Young-diagram inequalities for the SU(3) cross-coupled ladder

For each n ∈ ℤ, the sites aₙ and bₙ have three states (colours), P swaps two sites, and

H = Σₙ [4 [P(aₙ, aₙ₊₁) + P(bₙ, bₙ₊₁)] + 3 P(aₙ, bₙ) + 2 [P(aₙ, bₙ₊₁) + P(bₙ, aₙ₊₁)]].

Bound the ground-state energy per cell, e, in exact rationals.

Bounds and percentage ranges are rounded outwards (lower ends down, upper ends up), but values after ≈ are rounded to the nearest. The gap and percentages come from the printed bounds.

Averaged over n, let x = ⟨P(aₙ, aₙ₊₁) + P(bₙ, bₙ₊₁)⟩/2, y = ⟨P(aₙ, bₙ)⟩ and z = ⟨P(aₙ, bₙ₊₁) + P(bₙ, aₙ₊₁)⟩/2, so that e = 8x + 3y + 4z. A block here is two groups of sites, with one coupling inside each and one between them. The sum P(A) of all swaps in a group equals Σ(column − row) over the boxes of its Young diagram, which has at most three rows and is written by row lengths. The swaps across are P(A; B) = P(A ∪ B) − P(A) − P(B), and α⊗β → γ gives the diagrams of A, B and A ∪ B. A block's lowest level, averaged over its images under the lattice's symmetries, is a linear inequality on the means, and a linear program combines these.

Single bonds give x ≥ −1, y ≥ −1 and z ≥ −1, so e ≥ −8 − 3 − 4 = −15. Such blocks of three gain nothing in x, y and z alone.

Blocks of four sites:
- P(a₁, b₁, a₂, b₂) is least in [211], at −1 − 2 + 1 = −2, so x + y + z ≥ −1 (the last optimum had −3).
- P(a₁, b₁; a₂, b₂) is least for [11]⊗[2] → [211], at −2 + 1 − 1 = −2, tied with [2]⊗[11] → [211] and [2]⊗[2] → [22], so x + z ≥ −1 (was −2).
Then e = 4x + 3(x + y + z) + (x + z) ≥ −4 − 3 − 1 = −8. An optimal point is x = −1, y = 0, z = 0.

Blocks of up to five sites:
- P(a₁, b₂; b₁, a₂) is least for [11]⊗[2] → [211], at −2 + 1 − 1 = −2, tied with [2]⊗[11] → [211] and [2]⊗[2] → [22], so x + y ≥ −1.
- 2P(a₁, b₁, a₃; a₂, b₂) + P(a₂, b₂) is least for [21]⊗[2] → [221], at 2(−2 − 0 − 1) + 1 = −5, tied with [3]⊗[11] → [311], so 6x + y + 6z ≥ −5 (was −6).
Then e = (5/3)x + (7/3)(x + y) + (2/3)(6x + y + 6z) ≥ −5/3 − 7/3 − 10/3 = −22/3 ≈ −7.3333. An optimal point is x = −1, y = 0, z = 1/6.

Blocks of six sites:
- P(a₁, b₁, a₃, b₃; a₂, b₂) + P(a₂, b₂) is least for [22]⊗[2] → [222], at (−3 − 0 − 1) + 1 = −3, tied with [4]⊗[11] → [411], so 4x + y + 4z ≥ −3 (was −10/3).
Then e = 2x + 2(x + y) + (4x + y + 4z) ≥ −2 − 2 − 3 = −7. An optimal point is x = −1, y = 0, z = 1/4.

Bring in the uncoupled p = ⟨P(aₙ, aₙ₊₂) + P(bₙ, bₙ₊₂)⟩/2, which must cancel in the end:
- 3P(a₁, a₂, b₂; b₁, a₃) + 5P(a₁, a₂, b₂) is least for [111]⊗[11] → [221], at 3(−2 + 3 + 1) + 5×(−3) = −9, tied with [111]⊗[2] → [311] and [21]⊗[2] → [221], so 11x + 8y + 11z + 3p ≥ −9.
- 2P(a₁, a₃; a₂) − P(a₁, a₃) is least for [11]⊗[1] → [111], at 2(−3 + 1) − (−1) = −3, tied with [2]⊗[1] → [21], so 4x − p ≥ −3.
Then e = (4/9)(x + y) + (5/27)(4x + y + 4z) + (8/27)(11x + 8y + 11z + 3p) + (8/9)(4x − p) ≥ −4/9 − 5/9 − 8/3 − 8/3 = −19/3 ≈ −6.3333. An optimal point is x = −2/3, y = −1/3, z = 0, p = 1/3.

Bring in the uncoupled q = ⟨P(aₙ, bₙ₊₂) + P(bₙ, aₙ₊₂)⟩/2, which must cancel in the end:
- 4P(a₁, b₁, a₃, b₃; a₂, b₂) + P(a₁, b₁, a₃, b₃) + 7P(a₂, b₂) is least for [211]⊗[11] → [222], at 4(−3 + 2 + 1) + (−2) + 7×(−1) = −9, tied with [22]⊗[2] → [222], [31]⊗[11] → [321] and [4]⊗[11] → [411], so 16x + 9y + 16z + 2p + 2q ≥ −9.
- P(a₁, b₃, a₄; a₂, b₂, a₃) + 2P(a₂, b₂, a₃) is least for [111]⊗[111] → [222], at (−3 + 3 + 3) + 2×(−3) = −3, tied with four others, so 5x + 3y + 4z + 2p + q ≥ −3.
- −2P(a₂, a₃; b₁) + P(a₂, a₃) is least for [11]⊗[1] → [21], at −2(0 + 1) + (−1) = −3, tied with [2]⊗[1] → [3], so x − 2z − 2q ≥ −3.
Then e = (4/11)(x + y) + (3/11)(16x + 9y + 16z + 2p + 2q) + (2/33)(5x + 3y + 4z + 2p + q) + (10/33)(x − 2z − 2q) + (2/3)(4x − p) ≥ −4/11 − 27/11 − 2/11 − 10/11 − 2 = −65/11 ≈ −5.9091. An optimal point is x = −26/33, y = −7/33, z = 17/66, p = −5/33, q = 28/33.

All two-group blocks of up to six among seven consecutive sites (ordered a₁, b₁, a₂, …), with 7 unknowns, give e ≥ −5.8880 from 6 inequalities, a separate certificate that is not printed. The uncoupled p and q were picked with hindsight, by trying subsets of the means in this program's certificate.

From above, take products of antisymmetrized blocks. A swap is −1 inside one, and between blocks its mean is the chance of equal colours. Periods of 1, 2, 3 and 4 cells were searched.
- Single sites, repeated every two cells: give colour 1 to a₁, colour 2 to b₁ and colour 3 to a₂, b₂. Then x = 0, y = (0 + 1)/2 = 1/2 and z = 0, so e ≤ 3/2 = 1.5.
- Pairs, repeated every four cells: antisymmetrize a₁a₂ in colours {1, 2}, b₁b₂ in colours {1, 3}, a₃a₄ in colours {2, 3} and b₃b₄ in colours {1, 2}. Then x = (−4×1 + 4×1/4)/8 = −3/8, y = 1/4 and z = (6×1/4 + 2×1/2)/8 = 5/16, so e ≤ −1.
- Up to three sites, repeated every three cells: antisymmetrize a₁b₁a₂ in a singlet and b₂a₃b₃ in a singlet. Then x = (−2×1 + 4×1/3)/6 = −1/9, y = (−2×1 + 1/3)/3 = −5/9 and z = (−2×1 + 4×1/3)/6 = −1/9, so e ≤ −3.

Numerically, weighted clusters of 9 sites certify e ≥ −4.700 (1 s), and a matrix-product state of bond dimension 32 certifies e ≤ −4.285 (3 s). The gap between the rational bounds −5.8880 (from all two-group blocks) and −3 is 2.89, about 31% of the best upper bound's depth below the infinite-temperature energy of 5. By the numerical bounds, the rational lower bound's own error is 41 to 56% of that gap.

The matrix-product state has x = −0.4662, y = −0.2326, z = 0.0356, p = 0.2987 and q = 0.4551 (uncertified). Its excess over −65/11, which includes its own error, is the sum of each inequality's slack times its multiplier:

inequality | slack | multiplier | product
x + y ≥ −1 | 0.3012 | 4/11 | 0.1095
16x + 9y + 16z + 2p + 2q ≥ −9 | 1.5246 | 3/11 | 0.4158
5x + 3y + 4z + 2p + q ≥ −3 | 1.1661 | 2/33 | 0.0707
x − 2z − 2q ≥ −3 | 1.5524 | 10/33 | 0.4704
4x − p ≥ −3 | 0.8365 | 2/3 | 0.5577

These products, from the rounded means, add up to 1.6241.

With coupling J on the z bonds, e = 8x + 3y + 2Jz. Keep to coupled pairs. Other blocks then matter too:
- P(a₁, a₂; b₁, b₂) is least for [11]⊗[2] → [211], at −2 + 1 − 1 = −2, tied with [2]⊗[11] → [211] and [2]⊗[2] → [22], so y + z ≥ −1.

J | optimal x, y, z | e ≥
0 to 10/3 | −1, 0, 1/4 | −8 + (1/2)J
10/3 to 4 | −2/3, −1/3, 0 | −19/3
4 to 9/2 | 0, −1/3, −2/3 | −1 − (4/3)J
9/2 to 16 | 1/4, 0, −1 | 2 − 2J